Magnetization curves of an Ising model on the close-packed bilayer, with J₁, J₁′ and J₂

The infinite close-packed bilayer consists of the integer points (x, y, z) with z = 0 or 1 and x − y ≡ z mod 3, with metric R² = x² + xy + y² + 2z². Each site has a spin σ = ±1, and H = Σ J σᵢσⱼ, counting each pair once, with couplings labelled by symmetry class.

class | R² | example | pairs per site
1 | 3 | (0,0,0) to (1,1,0), Δz = 0 | 3
1′ | 3 | (0,0,0) to (1,0,1), Δz = ±1 | 3/2
2 | 6 | (0,0,0) to (0,2,1) | 3/2

Bound the least energy per site E₀ at each magnetization M from 0 to 1, for (J₁, J₁′, J₂) = (3, −3, −2), (10, 4, 5), (8, 5, 2), (2, 2, 1) and (3, −3, 1).

With spatial averages M = ⟨σ⟩ and C = ⟨σᵢσⱼ⟩, the energy per site is E = 3J₁C₁ + (3/2)J₁′C₁′ + (3/2)J₂C₂. An inequality that holds in every state of a small cluster can be averaged over all the cluster's symmetry images. That makes it a linear constraint on these moments in any configuration, periodic or not. Below, a, b, c, … are the values on a cluster's sites, in order, and brackets give the classes of their pairs. Coexisting domains of two structures attain the chord between their points (M, E). Kanamori's method proves a chord to be E₀ by writing E minus the chord as a sum of nonnegative terms.

For (3, −3, −2), E = 9C₁ − (9/2)C₁′ − 3C₂. A search of periodic cells suggests these structures, with moments (M, C₁, C₁′, C₂):
I: σ = −1 only where x + y ≡ 0 mod 2 (4-site cell); (0, −1/3, −1/3, 1); E = −9/2
II: σ = −1 only where x + y ≡ 0 mod 3 (6-site cell); (1/3, −1/3, 1/9, 1/9); E = −23/6
III: σ = −1 only at (0,0,0), (0,2,1), with periods (2,2,0), (−2,4,0) (8-site cell); (1/2, 0, 0, 1); E = −3
IV: σ = +1 everywhere; (1, 1, 1, 1); E = 3/2

On the equilateral triangle a (0,0,0), b (1,1,0), c (−1,2,0) [all pairs in class 1], ⟨(a+b+c)²⟩ = 3 + 6C₁ ≥ 1, as the sum is odd, so L₁ = 1 + 3C₁ ≥ 0.
On the regular tetrahedron a (2,−1,0), b (0,0,0), c (1,1,0), d (1,0,1) [ab, ac, bc in class 1; ad, bd, cd in 1′], ⟨(a+b+c+d−1)²⟩ = 5 − 8M + 6C₁ + 6C₁′ ≥ 1, so L₂ = 2 − 4M + 3C₁ + 3C₁′ ≥ 0.
On a (0,0,0), b (1,1,0), c (−1,2,0), d (1,0,1), e (0,2,1) [ab, ac, bc, de in 1; ad, bd, be, ce in 1′; ae, cd in 2], ⟨(a+b+c−d−e)²⟩ = 5 + 8C₁ − 8C₁′ − 4C₂ ≥ 1, so L₃ = 1 + 2C₁ − 2C₁′ − C₂ ≥ 0.
Chord I–II is exact, as E − (2M − 9/2) = (1/2)L₁ + (1/2)L₂ + 3L₃ ≥ 0.
On (0,0,0), (1,1,0) [in class 1], L₄ = ⟨(1−a)(1−b)⟩ = 1 − 2M + C₁ ≥ 0.
Chord II–III is exact, as E − (5M − 11/2) = (1/2)L₂ + 3L₃ + (3/2)L₄ ≥ 0.
Chord III–IV is exact, as E − (9M − 15/2) = (9/4)L₃ + (9/2)L₄ + (3/4)(1 − C₂) ≥ 0.

So in a field, with energy E − hM, M = 0 for 0 < h < 2, M = 1/3 for 2 < h < 5, M = 1/2 for 5 < h < 9 and M = 1 for h > 9. A linear program at fixed M also bounds E₀, starting from the range that the one-site moment leaves each term alone (Fréchet's inequalities). The table gives its bound at the M of I, II and III as larger clusters are admitted, and the worst gap there, relative to the 9/2 by which I beats a random arrangement with the same M, which has E = 0.

M | 0 | 1/3 | 1/2 | gap
each term alone (Fréchet) | −33/2 | −21/2 | −15/2 | 267%
plus L on ≤ 3 sites | −21/2 | −21/2 | −15/2 | 148%
plus L on ≤ 4 sites | −21/2 | −21/2 | −15/2 | 148%
plus L on ≤ 5 sites | −9/2 | −23/6 | −3 | 0

For (10, 4, 5), E = 30C₁ + 6C₁′ + (15/2)C₂. The candidates are:
V: σ = −1 only where x + y + z ≡ 0 mod 2 (4-site cell); (0, −1/3, 1/3, −1); E = −31/2
II: M = 1/3, E = −17/2
VI: σ = −1 only at (0,0,0), (1,3,1), with periods (2,2,0), (−2,4,0) (8-site cell); (1/2, 0, 1/3, 0); E = 2
VII: σ = −1 only where 3x + z ≡ 1 mod 9 (6-site cell); (2/3, 1/3, 1/3, 1/3); E = 29/2
IV: M = 1, E = 87/2

On the sites of L₂, ⟨(a+b+c−d−1)²⟩ = 5 − 4M + 6C₁ − 6C₁′ ≥ 1, so L₅ = 2 − 2M + 3C₁ − 3C₁′ ≥ 0.
On the regular octahedron a (0,0,0), b (1,1,0), c (−1,2,0), d (1,0,1), e (−1,1,1), f (0,2,1) [ab, ac, bc, de, df, ef in 1; ad, ae, bd, bf, ce, cf in 1′; af, be, cd in 2], ⟨(a+b+c+d+e+f−1)²⟩ = 7 − 12M + 12C₁ + 12C₁′ + 6C₂ ≥ 1, so L₆ = 1 − 2M + 2C₁ + 2C₁′ + C₂ ≥ 0.
Chord V–II is exact, as E − (21M − 31/2) = 2L₁ + 3L₅ + (15/2)L₆ ≥ 0.
On the sites of L₆, ⟨(a+b+c+d+e+f−3)²⟩ = 15 − 36M + 12C₁ + 12C₁′ + 6C₂ ≥ 1, so L₇ = 7 − 18M + 6C₁ + 6C₁′ + 3C₂ ≥ 0.
Chord II–VI is exact, as E − (63M − 59/2) = 6L₄ + 3L₅ + (5/2)L₇ ≥ 0.
On (0,0,0), (0,2,1) [in class 2], L₈ = ⟨(1−a)(1−b)⟩ = 1 − 2M + C₂ ≥ 0.
Chord VI–VII is exact, as E − (75M − 71/2) = 24L₄ + L₇ + (9/2)L₈ ≥ 0.
On (0,0,0), (1,0,1) [in class 1′], L₉ = ⟨(1−a)(1−b)⟩ = 1 − 2M + C₁′ ≥ 0.
Chord VII–IV is exact, as E − (87M − 87/2) = 30L₄ + (15/2)L₈ + 6L₉ ≥ 0.
So M = 0 for 0 < h < 21, M = 1/3 for 21 < h < 63, M = 1/2 for 63 < h < 75, M = 2/3 for 75 < h < 87 and M = 1 for h > 87. At M = 0 the linear program's bound, with Fréchet's inequalities always kept, drops from −31/2 to −33/2 without L₁ and −39/2 without L₆. No other single L matters there.

For (8, 5, 2), E = 24C₁ + (15/2)C₁′ + 3C₂. The candidates are:
VIII: σ = −1 only where y + 2z ≡ 0, 1 mod 4 (8-site cell); (0, −1/3, −1/3, 1/3); E = −19/2
II: M = 1/3, E = −41/6
IX: σ = −1 only where y + 2z ≡ 0 mod 4 (8-site cell); (1/2, 0, 0, 2/3); E = 2
VII: M = 2/3, E = 23/2
IV: M = 1, E = 69/2

Chord VIII–II is exact, as E − (8M − 19/2) = (11/2)L₁ + (1/2)L₂ + 3L₆ ≥ 0.
Chord II–IX is exact, as E − (53M − 49/2) = (1/2)L₂ + (33/2)L₄ + L₇ ≥ 0.
Chord IX–VII is exact, as E − (57M − 53/2) = 18L₄ + L₇ + (3/2)L₉ ≥ 0.
Chord VII–IV is exact, as E − (69M − 69/2) = 24L₄ + 3L₈ + (15/2)L₉ ≥ 0.
So M = 0 for 0 < h < 8, M = 1/3 for 8 < h < 53, M = 1/2 for 53 < h < 57, M = 2/3 for 57 < h < 69 and M = 1 for h > 69. At M = 1/3 the linear program's bound drops from −41/6 to −15/2 without L₂. No other single L matters there.

For (2, 2, 1), E = 6C₁ + 3C₁′ + (3/2)C₂. The candidates are:
V: M = 0, E = −5/2
II: M = 1/3, E = −3/2
VII: M = 2/3, E = 7/2
IV: M = 1, E = 21/2

Chord V–II is exact, as E − (3M − 5/2) = L₁ + (3/2)L₆ ≥ 0.
Chord II–VII is exact, as E − (15M − 13/2) = 3L₄ + (1/2)L₇ ≥ 0.
Chord VII–IV is exact, as E − (21M − 21/2) = 6L₄ + (3/2)L₈ + 3L₉ ≥ 0.
So M = 0 for 0 < h < 3, M = 1/3 for 3 < h < 15, M = 2/3 for 15 < h < 21 and M = 1 for h > 21.

For (3, −3, 1), E = 9C₁ − (9/2)C₁′ + (3/2)C₂. The candidates are:
V: M = 0, E = −6
II: M = 1/3, E = −10/3
VI: M = 1/2, E = −3/2
IV: M = 1, E = 6

On a (2,−1,0), b (0,0,0), c (3,0,0), d (1,1,0), e (2,2,0), f (1,0,1), g (2,1,1), k (0,2,1), add these lines, whose means follow the arrows:
  −(b + d + e + f + g + k) − 2(a + c) → −10M
  ab + ac + ad + bd + cd + ce + de + fg + fk + gk → 10C₁
  −(bf + df + dg + dk + eg) → −5C₁′
  ag + cf → 2C₂
Over 2⁸ states the least sum is −7, so L₁₀ = 7 − 10M + 10C₁ − 5C₁′ + 2C₂ ≥ 0.
Chord V–II is exact, as E − (8M − 6) = L₅ + (1/2)L₆ + (1/2)L₁₀ ≥ 0.
On a (2,−1,0), b (0,0,0), c (1,1,0), d (−1,2,0), e (0,3,0), f (1,0,1), g (−1,1,1), k (2,1,1), l (0,2,1), add:
  −(a + e + k) − 2(c + f + l) − 3(b + d + g) → −18M
  ab + ac + bc + bd + cd + ce + de + fg + fk + fl + gl + kl → 12C₁
  bg + dg − (af + cf + ck + cl + el) → −3C₁′
  bl + cg + df → 3C₂
Over 2⁹ states the least sum is −10, so L₁₁ = 10 − 18M + 12C₁ − 3C₁′ + 3C₂ ≥ 0.
Chord II–VI is exact, as E − (11M − 7) = L₅ + (1/2)L₁₁ ≥ 0.
Chord VI–IV is exact, as E − (15M − 9) = (9/2)L₄ + (3/2)L₅ + (3/2)L₈ ≥ 0.
So M = 0 for 0 < h < 8, M = 1/3 for 8 < h < 11, M = 1/2 for 11 < h < 15 and M = 1 for h > 15. At M = 0 the linear program's bound drops from −6 to −55/9 without L₅. No other single L matters there.

The searches whose results were kept took 0.3 s, with candidate clusters and inequalities already listed.